Two-electron density-matrix bounds for NS₂⁺ with S1–N–S2 at 135°, (12e, 10o)

The model geometry is linear, with these bond lengths in Å: each N–S 1.50. From there the angle S1–N–S2 is set to 135°. H is the Coulomb Hamiltonian of 12 electrons in the 10 natural orbitals of a ¹A₁ CASSCF/cc-pVDZ solution, with 13 inner orbitals (6 a₁, 1 a₂, 1 b₁, 5 b₂) kept full. This finite model is defined by its integrals in double precision, and its lower bounds say nothing about the continuum.

Orbitals (C2v labels; main atomic weights):
1 (a₁): σ(N–S); N 2s 52%, S 3p 39%
2 (b₂): σ(N–S); N 2p 55%, S 3p 43%
3 (b₁): π(N–S); N 2p 61%, S 3p 38%
4 (a₁): in-plane π(N–S); N 2p 59%, S 3p 33%
5 (a₂): nonbonding π; S 3p 100%
6 (b₂): nonbonding; S 3p 99%
7 (a₁): in-plane π*(N–S); S 3p 66%, N 2p 31%
8 (b₁): π*(N–S); S 3p 60%, N 2p 39%
9 (a₁): σ*(N–S); S 3p 54%, N 2s 28%
10 (b₂): σ*(N–S); S 3p 49%, N 2p 34%

The determinant Φ with occupations |2222220000⟩ lies at −849.0662 hartree. E is H's lowest singlet eigenvalue, in millihartree (mEh) from there, and −E will be called the correlation energy. How closely does each positivity condition bound E, and what does it forbid?

Energy bounds are rounded outwards (lower ones down, upper ones up). The gaps and percentages that follow come from the printed numbers, and are rounded down where marked ≥.

⟨H⟩ is linear in the one- and two-electron density matrices (the moments), so its minimum under conditions that every state obeys is a lower bound, here certified in interval arithmetic. The minimizing moments are called the optimum. With annihilators a, occupations n = a†a and their total N, ⟨B†B⟩ ≥ 0 for any linear combination B of monomials aa (D), a†a† (Q) or a†a (G). For aaa (T1) or a†aa (T2), the three-electron terms cancel in ⟨B†B + BB†⟩ ≥ 0. The moments are spin-invariant, and obey the sum rules ⟨X(N − 12)⟩ = ⟨XS_z⟩ = 0 for X = 1 or a†a. So the 12 electrons form 21 singlet and 45 triplet pairs, and the 8 holes 10 and 18. The 737 distinct moments fill blocks of these sizes.
operators | A₁ | A₂ | B₁ | B₂
D, Q, spin 0 | 20 | 10 | 11 | 14
D, Q, spin 1 | 10 | 10 | 11 | 14
G, spin 0 | 30 | 20 | 22 | 28
G, spin 1 | 30 | 20 | 22 | 28
T1, spin 1/2 | 88 | 77 | 78 | 87
T1, spin 3/2 | 26 | 34 | 30 | 30
T2, spin 1/2 | 268 | 232 | 236 | 264
T2, spin 3/2 | 114 | 111 | 108 | 117

H couples Φ by V = 107 mEh to a function with occupations |2222202000⟩ that lies Δ = 280 above it, so those two alone reach about Δ/2 − √(V² + Δ²/4) = −36. Full CI (3,564 ¹A₁ functions) gives a state Ψ with the leading weights |2222220000⟩ 0.821, |2222202000⟩ 0.043, |2222111100⟩ 0.038, |2222020200⟩ 0.018, |2211221100⟩ 0.010, |2220222000⟩ 0.0069 and occupations 1.981, 1.969, 1.956, 1.956, 1.901, 1.848, 0.196, 0.143, 0.026, 0.025. Ψ proves E ≤ −201.13 and is numerically exact, so a lower bound's gap to that is its own slack. Among cheaper upper bounds, CISD (94 functions) gives −168, CISDT (467 functions) gives −183.1 and CISDTQ (1,425 functions) gives −198.2.

In the ladder, Pauli caps each spin orbital at one electron. An eigenvalue is the least value of a condition's mean square over B with coefficients of norm 1, and the last column has those below −10⁻⁵ of the next two conditions, at each optimum.
conditions | E ≥ | gap | gap over −E | seconds | eigenvalues
D | −9556 | 9354.87 | 4651% | 0.5 | Q −4.6, G −28
D+Pauli | −6923 | 6721.87 | 3342% | 0.4 | Q −1.0, G −7.6
DQ | −1339 | 1137.87 | 566% | 0.5 | G −1.7, T1 −0.35
DG | −268.2 | 67.07 | 33% | 0.6 | Q −0.17, T1 −0.16
DQG | −231.7 | 30.57 | 15% | 0.7 | T1 −0.017, T2 −0.020
DQG+T1 | −222.1 | 20.97 | 10% | 2.5 | T2 −0.018
DQG+T2 | −203.88 | 2.75 | 1.4% | 16 | –
DQG+T1+T2 | −203.88 | 2.75 | 1.4% | 17 | –

D alone lets orbital 2 [σ(N–S)] hold 5.44 electrons, and Pauli closes 28% of the D gap.

The D+Pauli optimum violates Q, for example on orbitals 1, 2 [σ(N–S)]. For B = a†₁↑a†₂↓, B†B = (1−n₁↑)(1−n₂↓) = 1 − n₁↑ − n₂↓ + n₁↑n₂↓ has the mean 0.002 in Ψ, but −0.690 in that optimum. In all, Q closes 83% of the D+Pauli gap. Imposing this inequality alone gives E ≥ −6841, or 1.5% of the gain from Q. All of Q on these 2 orbitals gives E ≥ −6564, or 6.4% of that gain.

The DQ optimum violates G, for example on orbitals 5 [nonbonding π] and 10 [σ*(N–S)]. For B = a†₅↑a₁₀↑, B†B = (1−n₅↑)n₁₀↑ = n₁₀↑ − n₅↑n₁₀↑ has the mean 0.001 in Ψ, but −0.418 in that optimum. In all, G closes 97% of the DQ gap. Imposing this inequality alone gives E ≥ −1335, or 0.4% of the gain from G. All of G on these 2 orbitals gives E ≥ −1334, or 0.5% of that gain.

The DG optimum violates Q, for example on orbitals 5 [nonbonding π] and 6 [nonbonding]. Take B₁ = a†₆↑a†₆↓ and B₂ = a†₅↑a†₅↓.
rounded mean of | Ψ | DG
B₁†B₁ = (1−n₆↑)(1−n₆↓) = 1 − n₆↑ − n₆↓ + n₆↑n₆↓ | 0.050 | 0.036
B₂†B₂ = (1−n₅↑)(1−n₅↓) = 1 − n₅↑ − n₅↓ + n₅↑n₅↓ | 0.024 | 0.010
B₁†B₂ = a₆↓a₆↑a†₅↑a†₅↓ = a†₅↑a†₅↓a₆↓a₆↑ | 0.007 | −0.079
In the last column the cross term's size exceeds the Cauchy–Schwarz limit √(0.036×0.010) = 0.019. For B = B₁ + B₂, ⟨B†B⟩ = 0.036 + 0.010 − 2×0.079 = −0.112, against 0.088 in Ψ. In all, Q closes 54% of the DG gap. Imposing this 2×2 block alone gives E ≥ −267.8, or 1.1% of the gain from Q. All of Q on these 2 orbitals gives E ≥ −265.5, or 7.4% of that gain.

The DQG optimum violates T1, for example on orbitals 1, 2 [σ(N–S)], 3 [π(N–S)] and 9, 10 [σ*(N–S)]. Take B₁ = a₁₀↑a₃↑a₁↑ and B₂ = a₉↑a₃↑a₂↑ (braces are anticommutators).
rounded mean of | Ψ | DQG
{B₁†, B₁} = n₁↑n₃↑n₁₀↑ + (1−n₁↑)(1−n₃↑)(1−n₁₀↑) = 1 − n₁↑ − n₃↑ − n₁₀↑ + n₁↑n₃↑ + n₁↑n₁₀↑ + n₃↑n₁₀↑ | 0.0097 | 0.0117
{B₂†, B₂} = n₂↑n₃↑n₉↑ + (1−n₂↑)(1−n₃↑)(1−n₉↑) | 0.0080 | 0.0014
{B₁†, B₂} = [n₃↑ + (1−n₃↑)]a†₁↑a†₁₀↑a₉↑a₂↑ = a†₁↑a†₁₀↑a₉↑a₂↑ | 0.0075 | 0.0073
In the last column the cross term's size exceeds the Cauchy–Schwarz limit √(0.0117×0.0014) = 0.0040. For B = B₁ − 2B₂, ⟨B†B + BB†⟩ = 0.0117 + 4×0.0014 − 4×0.0073 = −0.0119, against 0.0117 in Ψ. In all, T1 closes 31% of the DQG gap. Imposing this 2×2 block alone gives E ≥ −231.5, or 2.1% of the gain from T1. All of T1 on these 5 orbitals gives E ≥ −230.6, or 11% of that gain.

The DQG optimum violates T2, for example on orbitals 3 [π(N–S)], 4 [in-plane π(N–S)], 5 [nonbonding π], 6 [nonbonding], 7 [in-plane π*(N–S)] and 8 [π*(N–S)]. Take B₁ = a†₆↓a₇↑a₅↑, B₂ = a†₄↓a₇↑a₃↑ and B₃ = a†₇↓a₈↑a₇↑.
rounded mean of | Ψ | DQG
{B₁†, B₁} = n₅↑(1−n₆↓)n₇↑ + (1−n₅↑)n₆↓(1−n₇↑) = n₆↓ − n₅↑n₆↓ + n₅↑n₇↑ − n₆↓n₇↑ | 0.070 | 0.100
{B₂†, B₂} = n₃↑(1−n₄↓)n₇↑ + (1−n₃↑)n₄↓(1−n₇↑) | 0.024 | 0.034
{B₃†, B₃} = n₇↑(1−n₇↓)n₈↑ + (1−n₇↑)n₇↓(1−n₈↑) | 0.023 | 0.011
{B₁†, B₂} = [n₇↑ + (1−n₇↑)]a†₄↓a†₅↑a₆↓a₃↑ = a†₄↓a†₅↑a₆↓a₃↑ | 0.002 | 0.001
{B₁†, B₃} = −[n₇↑ + (1−n₇↑)]a†₅↑a†₇↓a₈↑a₆↓ = −a†₅↑a†₇↓a₈↑a₆↓ | −0.030 | −0.035
{B₂†, B₃} = −[n₇↑ + (1−n₇↑)]a†₃↑a†₇↓a₈↑a₄↓ = −a†₃↑a†₇↓a₈↑a₄↓ | 0.012 | 0.013
For B = B₁ − B₂ + 3B₃, the last column gives ⟨B†B + BB†⟩ = 0.100 + 0.034 + 9×0.011 − 2×0.001 − 6×0.035 − 6×0.013 = −0.057, against 0.045 in Ψ. In all, T2 closes 91% of the DQG gap. Imposing this 3×3 block alone gains next to nothing. All of T2 on these 6 orbitals gives E ≥ −229.2, or 9.0% of the gain from T2.

The DQG+T1 optimum violates T2, for example on orbitals 3 [π(N–S)], 4 [in-plane π(N–S)], 5 [nonbonding π], 6 [nonbonding], 7 [in-plane π*(N–S)] and 8 [π*(N–S)]. Take B₁ = a†₄↓a₈↑a₇↑, B₂ = a†₆↓a₅↑a₄↑, B₃ = a†₆↓a₆↑a₃↑ and B₄ = a†₄↓a₆↑a₅↑, with {B₁†, B₂} = {B₁†, B₃} = 0.
rounded mean of | Ψ | DQG+T1
{B₁†, B₁} = (1−n₄↓)n₇↑n₈↑ + n₄↓(1−n₇↑)(1−n₈↑) = n₄↓ − n₄↓n₇↑ − n₄↓n₈↑ + n₇↑n₈↑ | 0.8451 | 0.8264
{B₂†, B₂} = n₄↑n₅↑(1−n₆↓) + (1−n₄↑)(1−n₅↑)n₆↓ | 0.0567 | 0.0703
{B₃†, B₃} = n₃↑n₆↑(1−n₆↓) + (1−n₃↑)(1−n₆↑)n₆↓ | 0.0255 | 0.0272
{B₄†, B₄} = (1−n₄↓)n₅↑n₆↑ + n₄↓(1−n₅↑)(1−n₆↑) | 0.0279 | 0.0168
{B₁†, B₄} = [(1−n₄↓) + n₄↓]a†₇↑a†₈↑a₆↑a₅↑ = a†₇↑a†₈↑a₆↑a₅↑ | −0.0734 | −0.0744
{B₂†, B₃} = [(1−n₆↓) + n₆↓]a†₄↑a†₅↑a₆↑a₃↑ = a†₄↑a†₅↑a₆↑a₃↑ | 0.0019 | −0.0015
{B₂†, B₄} = [n₅↑ + (1−n₅↑)]a†₄↑a†₄↓a₆↓a₆↑ = a†₄↑a†₄↓a₆↓a₆↑ | 0.0179 | 0.0263
{B₃†, B₄} = −[n₆↑ + (1−n₆↑)]a†₃↑a†₄↓a₆↓a₅↑ = −a†₃↑a†₄↓a₆↓a₅↑ | 0.0065 | 0.0105
For B = B₁ − 3B₂ − 3B₃ + 8B₄, the last column gives ⟨B†B + BB†⟩ = 0.8264 + 9×0.0703 + 9×0.0272 + 64×0.0168 − 16×0.0744 − 18×0.0015 − 48×0.0263 − 48×0.0105 = −0.2047, against 1.0591 in Ψ. In all, T2 closes 87% of the DQG+T1 gap. Imposing this 4×4 block alone gains next to nothing. All of T2 on these 6 orbitals gives E ≥ −219.92, or 12% of the gain from T2.

The optima's moments, here and above, are uncertified. In this selection, n with no arrow counts both spins, and S is an orbital's spin.
rounded mean of | Ψ | DQG+T1+T2 | DQG+T1 | DQG | DQ
n₁ | 1.981 | 1.981 | 1.978 | 1.974 | 1.773
n₂ | 1.969 | 1.969 | 1.968 | 1.964 | 1.594
n₃ | 1.956 | 1.953 | 1.944 | 1.944 | 1.457
n₄ | 1.956 | 1.953 | 1.946 | 1.945 | 1.464
n₅ | 1.901 | 1.890 | 1.871 | 1.869 | 1.452
n₆ | 1.848 | 1.840 | 1.815 | 1.810 | 1.340
n₇ | 0.196 | 0.207 | 0.238 | 0.248 | 1.065
n₈ | 0.143 | 0.156 | 0.176 | 0.181 | 0.749
n₉ | 0.026 | 0.027 | 0.034 | 0.033 | 0.563
n₁₀ | 0.025 | 0.025 | 0.030 | 0.032 | 0.543
a†₇↑a†₇↓a₆↓a₆↑ | −0.201 | −0.202 | −0.224 | −0.232 | −0.024
a†₈↑a†₈↓a₅↓a₅↑ | −0.136 | −0.141 | −0.166 | −0.171 | −0.152
a†₈↑a†₈↓a₃↓a₃↑ | −0.082 | −0.083 | −0.098 | −0.092 | −0.142
S₅·S₈ | −0.032 | −0.031 | −0.033 | −0.032 | 0.006
S₆·S₇ | −0.030 | −0.029 | −0.031 | −0.025 | 0.165

So −203.88 ≤ E ≤ −201.13. CISD provably holds at least 168/231.7 ≥ 72.5% of the correlation energy by DQG, and 168/203.88 ≥ 82.4% by DQG+T1+T2.